The monomer–dimer gas on the close-packed triangular bilayer with two types of bond

The infinite close-packed triangular bilayer has sites A and B in each cell (r₁,r₂). With a bare letter meaning cell 0, the bonds of type 1 are the translates of A–A(1,0), A–A(0,1), A–A(1,−1), A–B, A–B(−1,0) and A–B(0,−1); those of type 2 are the translates of B–B(1,0), B–B(0,1) and B–B(1,−1). Dimers cover bonds, no two sharing a site, with activity 2z on type 1 and z on type 2, where z = 1. Bound the pressure p = lim (ln Z)/N per site.

Bounds are rounded outwards (lower ones down, upper ones up), and the gaps between them come from the printed numbers.

By Heilmann–Lieb the matching polynomial's roots are real, with squares x ≤ 4×16 = 64, as a path continues along bonds of total weight at most 16. So p is the mean of g(x) = ½ ln(1 + x), whose derivatives alternate in sign. By Godsil, ⟨xᵏ⟩ counts closed walks of length 2k on the tree of self-avoiding paths, each outward step weighted by its activity over z.

From A, the paths of 1, 2, … steps weigh 18, 252, 3204, 39444, and the closed walks of 2, 4, … steps 18, 18² + 6×2×16 + 3×2×10 = 576, 18³ + 2×18×252 + 6×2×16² + 3×2×10² + 3204 = 21780, then 892344 and 38323764.
From B, the paths of 1, 2, … steps weigh 12, 162, 2190, 28302, and the closed walks of 2, 4, … steps 12, 12² + 3×2×16 + 6×11 = 306, 12³ + 2×12×162 + 3×2×16² + 6×11² + 2190 = 10068, then 376866 and 15219216.
With ten rings of 3 bonds per cell, of total weight 54, the mean first departs from that on the tree of all non-reversing paths at k = 3: 16086 − 6×54/2 = 15924.

For k = 0, 1, …, the moments mₖ = ⟨xᵏ⟩ begin 1, 15, 441, 15924, 634605, 26771490, 1171490688, 52578697284. The means of (64 − x)xᵏ begin 49, 519, 12300, 384531, 13843230, 541884672.

A Gauss, Radau or Lobatto rule replaces the spectrum by a few weighted nodes with the same moments up to order K, fixing none, one or both ends of x's range as nodes. The others are the roots of a polynomial that is orthogonal under the weight which vanishes at those ends. The rule integrates a Hermite interpolant of g, whose remainder has one sign, so rules with a node at 0 give lower bounds and the others upper bounds.
K = 1: Lobatto gives (49/64) g(0) + (15/64) g(64), so p ≥ 0.489.
   Gauss gives g(15), so p ≤ 1.387.
K = 2: Radau gives (24/49) g(0) + (25/49) g(147/5), so p ≥ 0.871.
   Radau gives 0.91746 g(519/49) + (216/2617) g(64) ≈ 1.1240 + 0.1723, so p ≤ 1.297.
K = 3: Lobatto gives 0.4234 g(0) + 0.5434 g(4100/173) + 0.03315 g(64) ≈ 0 + 0.871 + 0.069, so p ≥ 0.940.
   Gauss, from the roots of 72x² − 3103x + 14793, gives 0.7035 g(5.459) + 0.2965 g(37.64) ≈ 0.656 + 0.542, so p ≤ 1.198.
K = 4: Radau, from the roots of 4931x² − 277399x + 2920781, gives 0.3199 g(0) + 0.48648 g(14.026) + 0.1936 g(42.23) ≈ 0 + 0.6591 + 0.3646, so p ≥ 1.023.
   Radau, from the roots of 111113x² − 4152773x + 16093863, gives 0.6438 g(4.391) + 0.3426 g(32.98) + 0.01364 g(64) ≈ 0.5423 + 0.6040 + 0.0285, so p ≤ 1.175.
K = 5: Lobatto, from the roots of 596069x² − 30307470x + 276637519, gives 0.2913 g(0) + 0.4713 g(11.92) + 0.2319 g(38.92) + 0.005535 g(64) ≈ 0 + 0.6030 + 0.4275 + 0.0116, so p ≥ 1.042.
   Gauss, from the roots of 934367x³ − 64643899x² + 1074069386x − 2481941439, gives 0.5195 g(2.747) + 0.34255 g(21.54) + 0.13799 g(44.90) ≈ 0.343 + 0.534 + 0.264, so p ≤ 1.141.

Gaps are relative to the last row's midpoint, p ≈ 1.10.
K | p ≥ | p ≤ | gap/p
6 | 1.069 | 1.133 | 5.8%
7 | 1.075 | 1.119 | 4.0%
8 | 1.086 | 1.115 | 2.6%
These rules and 8 exact moments took 1 s. The Mayer series begins 15/2 − 441/4 + 2654 − 634605/8 ≈ −76774, with growing terms. At K = 8, knowing only x ≤ 128 gives p ≤ 1.117, and having no ceiling p ≤ 1.119, which multiply the gap by 1.1 and 1.1.

The covered share of the sites is ρ = ⟨zx/(1 + zx)⟩. Its derivatives in x alternate too, and the rules without the top node are Padé approximants. These are the first few.
ρ ≤ 15z/(1 + 15z) = 0.9375
ρ ≥ 75z/(5 + 147z) ≥ 0.4934
ρ ≤ (1080z + 14793z²)/(72 + 3103z + 14793z²) ≤ 0.8835
ρ ≥ (73965z + 1986414z²)/(4931 + 277399z + 2920781z²) ≥ 0.6432
K = 8 gives 0.737 ≤ ρ ≤ 0.811. The Bethe approximation, which ignores rings, gives p ≈ 1.1033, and that is not excluded by the bounds.